A sum of squares for free fermions on a graph of six sites and nine bonds

The c are fermion operators, and n = c†c. There are N particles. Enclose the lowest eigenvalue E₀ of
  (a) H = −2n₂ − 3n₄ − 3n₅ − (c†₁c₂ + c†₂c₃ + c†₂c₄ + c†₂c₅ + c†₂c₆ + c†₃c₆ + c†₄c₅ + c†₄c₆ + c†₅c₆ + h.c.); N = 3
  (b) H = 2n₂ + n₄ + n₅ + 2n₆ − (3c†₁c₂ + 3c†₂c₃ + 3c†₂c₄ + 3c†₂c₅ + 3c†₂c₆ + 3c†₃c₆ + 3c†₄c₅ + 3c†₄c₆ + 3c†₅c₆ + h.c.); N = 4

Bounds are rounded outwards (lower ones down, upper ones up). Unless stated otherwise, percentages come from the rounded numbers as printed.

(a) The aim is to write the energy as a constant plus squares A†A, whose means cannot be negative. H is unchanged by complex conjugation and the site permutation (4 5). Average the ground state over the group that these generate, and write ≃ between operators that then have equal means. Then H ≃ −2n₂ − 6n₄ − 2c†₁c₂ − 2c†₂c₃ − 4c†₂c₄ − 2c†₂c₆ − 2c†₃c₆ − 2c†₄c₅ − 4c†₄c₆. Take
  A₁ = 2c₁ − c₂
    A₁†A₁ = 4n₁ + n₂ − (2c†₁c₂ + h.c.) ≃ 4n₁ + n₂ − 4c†₁c₂
  A₂ = 3c₃ + c₄ + c₅ − 4c₆
    A₂†A₂ = 9n₃ + n₄ + n₅ + 16n₆ + (3c†₃c₄ + 3c†₃c₅ − 12c†₃c₆ + c†₄c₅ − 4c†₄c₆ − 4c†₅c₆ + h.c.) ≃ 9n₃ + 2n₄ + 16n₆ + 12c†₃c₄ − 24c†₃c₆ + 2c†₄c₅ − 16c†₄c₆
  A₃ = 7c₂ − 9c₃ − 5c₆
    A₃†A₃ = 49n₂ + 81n₃ + 25n₆ − (63c†₂c₃ + 35c†₂c₆ − 45c†₃c₆ + h.c.) ≃ 49n₂ + 81n₃ + 25n₆ − 126c†₂c₃ − 70c†₂c₆ + 90c†₃c₆
  A₄ = 9c†₂ + 3c†₃ + 10c†₄ + 10c†₅ + 5c†₆
    A₄†A₄ = 315 − 81n₂ − 9n₃ − 100n₄ − 100n₅ − 25n₆ − (27c†₂c₃ + 90c†₂c₄ + 90c†₂c₅ + 45c†₂c₆ + 30c†₃c₄ + 30c†₃c₅ + 15c†₃c₆ + 100c†₄c₅ + 50c†₄c₆ + 50c†₅c₆ + h.c.) ≃ 315 − 81n₂ − 9n₃ − 200n₄ − 25n₆ − 54c†₂c₃ − 360c†₂c₄ − 90c†₂c₆ − 120c†₃c₄ − 30c†₃c₆ − 200c†₄c₅ − 200c†₄c₆
  (Σn − 3) ≃ −3 + n₁ + n₂ + n₃ + 2n₄ + n₆, whose mean is 0
Let W = 45A₁†A₁ + 10A₂†A₂ + A₃†A₃ + A₄†A₄ − 180(Σn − 3), and compare it with the energy term by term:
operator | coefficient in W | in 90H
c†₁c₂ | 45·(−4) = −180 | −180
c†₂c₃ | −126 − 54 = −180 | −180
c†₂c₄ | −360 | −360
c†₂c₆ | −70 − 90 = −160 | −180
c†₃c₆ | 10·(−24) + 90 − 30 = −180 | −180
c†₄c₅ | 10·2 − 200 = −180 | −180
c†₄c₆ | 10·(−16) − 200 = −360 | −360
n₂ | 45 + 49 − 81 − 180 = −167 | −180
n₄ | 10·2 − 200 − 180·2 = −540 | −540
n₁ | 45·4 − 180 = 0 | 0
n₃ | 10·9 + 81 − 9 − 180 = −18 | 0
c†₃c₄ | 10·12 − 120 = 0 | 0
n₆ | 10·16 + 25 − 25 − 180 = −20 | 0
1 | 315 − 180·(−3) = 855 | 0
So 90H ≃ W − 855 − 13n₂ + 18n₃ + 20n₆ − 20c†₂c₆. As ⟨W⟩ ≥ 0 and products of n's have means in [0, 1] and the other terms in [−½, ½], E₀ ≥ (−855 − 13 − 10)/90 = −439/45 ≥ −9.7556.

For an upper bound, fill the orthogonal orbitals (0, 1, 0, 1, 3, 1), (1, 2, 1, 3, −2, 1) and (−1, −2, −1, 2, 0, 0). Then γᵢⱼ = ⟨c†ᵢcⱼ⟩ is the sum of vᵢvⱼ/|v|² over the orbitals v, so γ₁₁ = γ₃₃ = γ₅₆ = 3/20, γ₂₂ = 41/60, γ₄₄ = 14/15, γ₅₅ = 19/20, γ₆₆ = 2/15, γ₁₂ = γ₂₃ = 3/10, γ₂₄ = −1/60, γ₂₅ = γ₃₆ = 1/20, γ₂₆ = 11/60, γ₄₅ = −1/20, γ₄₆ = 7/30. This gives −4·(3/10) − 2·(−1/60) − 4·(1/20) − 2·(11/60) − 2·(−1/20) − 2·(7/30) − 2·(3/20) = −12/5 from the hopping and −2·(41/60) − 3·(14/15) − 3·(19/20) = −421/60 from the site terms. So ⟨H⟩ = −113/12 ≤ −9.4166.

Hence −9.7556 ≤ E₀ ≤ −9.4166, a gap of 14% of the energy that the trial state gains by hopping (2.4). Numerically (uncertified) E₀ ≈ −9.4891, so the lower bound has 79% of the slack. Of the unrounded lower bound's slack in the ground state, in shares rounded to add up, the squares in turn hold 18%, 4%, 2%, 13%, and the leftover terms 63%.

(b) Average as before. Then H ≃ 2n₂ + 2n₄ + 2n₆ − 6c†₁c₂ − 6c†₂c₃ − 12c†₂c₄ − 6c†₂c₆ − 6c†₃c₆ − 6c†₄c₅ − 12c†₄c₆. Take
  A₁ = 6c₂ − 4c₃ − c₄ − c₅ + 2c₆
    A₁†A₁ = 36n₂ + 16n₃ + n₄ + n₅ + 4n₆ − (24c†₂c₃ + 6c†₂c₄ + 6c†₂c₅ − 12c†₂c₆ − 4c†₃c₄ − 4c†₃c₅ + 8c†₃c₆ − c†₄c₅ + 2c†₄c₆ + 2c†₅c₆ + h.c.) ≃ 36n₂ + 16n₃ + 2n₄ + 4n₆ − 48c†₂c₃ − 24c†₂c₄ + 24c†₂c₆ + 16c†₃c₄ − 16c†₃c₆ + 2c†₄c₅ − 8c†₄c₆
  A₂ = 4c†₂ + 3c†₄ + 8c†₅ + 4c†₆
    A₂†A₂ = 105 − 16n₂ − 9n₄ − 64n₅ − 16n₆ − (12c†₂c₄ + 32c†₂c₅ + 16c†₂c₆ + 24c†₄c₅ + 12c†₄c₆ + 32c†₅c₆ + h.c.) ≃ 105 − 16n₂ − 73n₄ − 16n₆ − 88c†₂c₄ − 32c†₂c₆ − 48c†₄c₅ − 88c†₄c₆
  A₃ = 2c†₁ + c†₂
    A₃†A₃ = 5 − 4n₁ − n₂ − (2c†₁c₂ + h.c.) ≃ 5 − 4n₁ − n₂ − 4c†₁c₂
  A₄ = 4c†₂ + 9c†₃ + c†₅ + 5c†₆
    A₄†A₄ = 123 − 16n₂ − 81n₃ − n₅ − 25n₆ − (36c†₂c₃ + 4c†₂c₅ + 20c†₂c₆ + 9c†₃c₅ + 45c†₃c₆ + 5c†₅c₆ + h.c.) ≃ 123 − 16n₂ − 81n₃ − n₄ − 25n₆ − 72c†₂c₃ − 8c†₂c₄ − 40c†₂c₆ − 18c†₃c₄ − 90c†₃c₆ − 10c†₄c₆
  (Σn − 4) ≃ −4 + n₁ + n₂ + n₃ + 2n₄ + n₆, whose mean is 0
Let W = A₁†A₁ + 6A₂†A₂ + 67A₃†A₃ + 3A₄†A₄ + 268(Σn − 4):
operator | in W | in 48H
c†₁c₂ | 67·(−4) = −268 | −288
c†₂c₃ | −48 + 3·(−72) = −264 | −288
c†₂c₄ | −24 + 6·(−88) + 3·(−8) = −576 | −576
c†₂c₆ | 24 + 6·(−32) + 3·(−40) = −288 | −288
c†₃c₆ | −16 + 3·(−90) = −286 | −288
c†₄c₅ | 2 + 6·(−48) = −286 | −288
c†₄c₆ | −8 + 6·(−88) + 3·(−10) = −566 | −576
n₂ | 36 + 6·(−16) + 67·(−1) + 3·(−16) + 268 = 93 | 96
n₄ | 2 + 6·(−73) + 3·(−1) + 268·2 = 97 | 96
n₆ | 4 + 6·(−16) + 3·(−25) + 268 = 101 | 96
n₃ | 16 + 3·(−81) + 268 = 41 | 0
c†₃c₄ | 16 + 3·(−18) = −38 | 0
n₁ | 67·(−4) + 268 = 0 | 0
1 | 6·105 + 67·5 + 3·123 + 268·(−4) = 262 | 0
So 48H ≃ W − 262 + 3n₂ − 41n₃ − n₄ − 5n₆ − 20c†₁c₂ − 24c†₂c₃ + 38c†₃c₄ − 2c†₃c₆ − 2c†₄c₅ − 10c†₄c₆. Thus E₀ ≥ (−262 − 41 − 1 − 5 − 10 − 12 − 19 − 1 − 1 − 5)/48 = −119/16 = −7.4375.

For an upper bound, take the state (unnormalized; a ket lists its sites' occupations, and its own creation operators stand in the order of those sites):
  2|111100⟩ − 2|111010⟩ + 3|110110⟩ + 6|101110⟩ + 2|101101⟩ − 2|101011⟩ + 3|100111⟩ + 3|011110⟩ + |011101⟩ − |011011⟩ + |010111⟩ on sites 1, 2, 3, 4, 5 and 6, with ⟨c†₁c₂⟩ = 25/82, ⟨c†₂c₃⟩ = 9/41, ⟨c†₂c₄⟩ = ⟨c†₂c₅⟩ = 6/41, ⟨c†₂c₆⟩ = 17/82, ⟨c†₃c₆⟩ = 21/82, ⟨c†₄c₅⟩ = −9/82, ⟨c†₄c₆⟩ = ⟨c†₅c₆⟩ = 15/82, ⟨n₂⟩ = 29/82, ⟨n₄⟩ = ⟨n₅⟩ = 73/82, ⟨n₆⟩ = 10/41
This gives −6·(25/82) − 6·(9/41) − 12·(6/41) − 6·(17/82) − 6·(21/82) − 6·(−9/82) − 12·(15/82) = −378/41 from the hopping and 2·(29/82) + 2·(73/82) + 2·(10/41) = 122/41 from the site terms. So ⟨H⟩ = −256/41 ≤ −6.2439.

Hence −7.4375 ≤ E₀ ≤ −6.2439, a gap of 13% of the energy that the trial state gains by hopping (9.220). Numerically E₀ ≈ −6.3223, so the lower bound has 93% of the slack. The squares hold 19%, 1%, 1%, under 1%, and the leftover terms 79%.